Heisenberg network of six spins with a staggered mode

With Pauli matrices X, Y, Z, and no cut-off on the quanta, whose energy is the unit,
H = h + a†a + gV(a + a†), g = 0.4,
h = 0.5(X₁X₂ + Y₁Y₂ + Z₁Z₂ + X₂X₃ + Y₂Y₃ + Z₂Z₃ + X₂X₄ + Y₂Y₄ + Z₂Z₄ + X₂X₅ + Y₂Y₅ + Z₂Z₅ + X₃X₄ + Y₃Y₄ + Z₃Z₄ + X₃X₆ + Y₃Y₆ + Z₃Z₆ + X₄X₅ + Y₄Y₅ + Z₄Z₅ + X₅X₆ + Y₅Y₆ + Z₅Z₆),
V = Z₁ − Z₂ + Z₃ + Z₄ + Z₅ − Z₆.
Enclose the lowest energy E.

Bounds are rounded outwards (lower ones down, upper ones up). Gaps come from the printed numbers.

h has the lowest level −5.709. With |A|² = A†A, dropping |a + gV|² leaves h − 0.16V² ≥ −8.563, where
V² = 6 − 2(Z₁Z₂ − Z₁Z₃ − Z₁Z₄ − Z₁Z₅ + Z₁Z₆ + Z₂Z₃ + Z₂Z₄ + Z₂Z₅ − Z₂Z₆ − Z₃Z₄ − Z₃Z₅ + Z₃Z₆ − Z₄Z₅ + Z₄Z₆ + Z₅Z₆).
The bound ignores the commutators
C = [h, V] = 2i(X₁Y₂ − Y₁X₂ − X₂Y₃ + Y₂X₃ − X₂Y₄ + Y₂X₄ − X₂Y₅ + Y₂X₅ + X₃Y₆ − Y₃X₆ + X₅Y₆ − Y₅X₆),
D = [V, C] = −8(X₁X₂ + Y₁Y₂ + X₂X₃ + Y₂Y₃ + X₂X₄ + Y₂Y₄ + X₂X₅ + Y₂Y₅ + X₃X₆ + Y₃Y₆ + X₅X₆ + Y₅Y₆),
C†C = 48 − 8(Z₁Z₂ − X₁X₃ − Y₁Y₃ − X₁X₄ − Y₁Y₄ − X₁X₅ − Y₁Y₅ + Z₂Z₃ + Z₂Z₄ + Z₂Z₅ − X₃X₄ − Y₃Y₄ + Z₃Z₆ − X₄X₅ − Y₄Y₅ + Z₅Z₆) + 16(X₂X₆ + Y₂Y₆ + X₃X₅ + Y₃Y₅) + 8(X₁Y₂X₃Y₆ − X₁Y₂Y₃X₆ − Y₁X₂X₃Y₆ + Y₁X₂Y₃X₆ + X₁Y₂X₅Y₆ − X₁Y₂Y₅X₆ − Y₁X₂X₅Y₆ + Y₁X₂Y₅X₆ − X₂X₃Y₄Y₆ + X₂Y₃Y₄X₆ + Y₂X₃X₄Y₆ − Y₂Y₃X₄X₆ − X₂X₃Y₅Y₆ − X₂Y₃X₅Y₆ − Y₂X₃Y₅X₆ − Y₂Y₃X₅X₆ − X₂Y₄X₅Y₆ + X₂Y₄Y₅X₆ + Y₂X₄X₅Y₆ − Y₂X₄Y₅X₆) + 16(X₂Y₃Y₅X₆ + Y₂X₃X₅Y₆).

Eigenstates have ⟨[H, Va]⟩ = ⟨(C − V)a − gV²⟩ = 0. Adding cg times this and its adjoint turns the square into |a + g(1 − c)V − gcC|², and leaves h − g²[(1 + c²)V² − c(1 − c)D + c²C†C]. Its lowest level, a lower bound on E for any c, is at least −8.493 at c = 0.02, −8.467 at 0.03, −8.431 at 0.05, −8.440 at 0.1 and −8.594 at 0.15 (near the best of eleven values tried, 20 ms in all). For c = 0.05 the operator is
h − 0.1604V² + 0.0076D − 0.0004C†C.

The adiabatic bound works with the coordinate q = (a + a†)/2 instead. The zero-point energy of an oscillator of frequency κ gives a†a ≥ (1 − κ²)q² − (1 − κ)/2, and what is left can be minimized at each q. The lowest level of h + 0.8qV is concave in q, so it lies above its chords, and its slope is at most 4.8 in size. At q = 0, ±0.4, …, ±2.8 it is at least −5.71, −6.206, −7.162, −8.69, −10.453, −12.262, −14.1, −15.956. With κ = 0.05 the worst piece is −3.072 − 4.595q + 0.9975q² − 0.475, at q ≈ 2.303, so E ≥ −8.839. A finer and wider grid gives −8.837 at κ = 0.05, and a coherent state at q = 2.3 gives E ≤ −8.347.

Ritz gives −6.221 with 1 quantum, −6.503 with 2, −7.317 with 4, −8.170 with 8 and −8.36284 with 16. From below, E ≥ x if every 64×64 pivot Fₙ = h + n − x − (n + 1)g²VFₙ₊₁⁻¹V is positive, where a completed square shows Fₙ ≥ n/2 for large n. With that and Ritz at 38 quanta, E is in [−8.3632456, −8.3632455] (0.1 s). Relative to the shift from h's level (≈ 2.65) the gaps are 7.5% (square), 2.6% (commutator) and 18% (adiabatic).

uncertified means | h | V² | D | C†C
lowest level at c = 0 | −3.38 | 32.42 | 25.18 | 87.40
at c = 0.05 | −3.24 | 33.22 | 22.24 | 89.64
Ritz state, with ⟨a†a⟩ ≈ 5.3 | −3.06 | 33.96 | 19.04 | 94.94

As g varies, with the lower bounds on the left:
g | square | commutator (c) | adiabatic (κ) | E | coherent state
0.1 | −5.809 | −5.771 (0.2) | −5.773 (0.88) | [−5.747, −5.746] | −5.709
0.2 | −6.121 | −5.972 (0.2) | −5.989 (0.55) | [−5.878, −5.877] | −5.709
0.3 | −6.684 | −6.385 (0.2) | −6.607 (0.1) | [−6.193, −6.192] | −6.129
0.4 | −8.563 | −8.431 (0.05) | −8.837 (0.05) | [−8.364, −8.363] | −8.347
0.6 | −15.388 | −15.299 (0.03) | −15.762 (0) | [−15.267, −15.266] | −15.257
0.8 | −25.301 | −25.240 (0.02) | −25.720 (0) | [−25.222, −25.221] | −25.218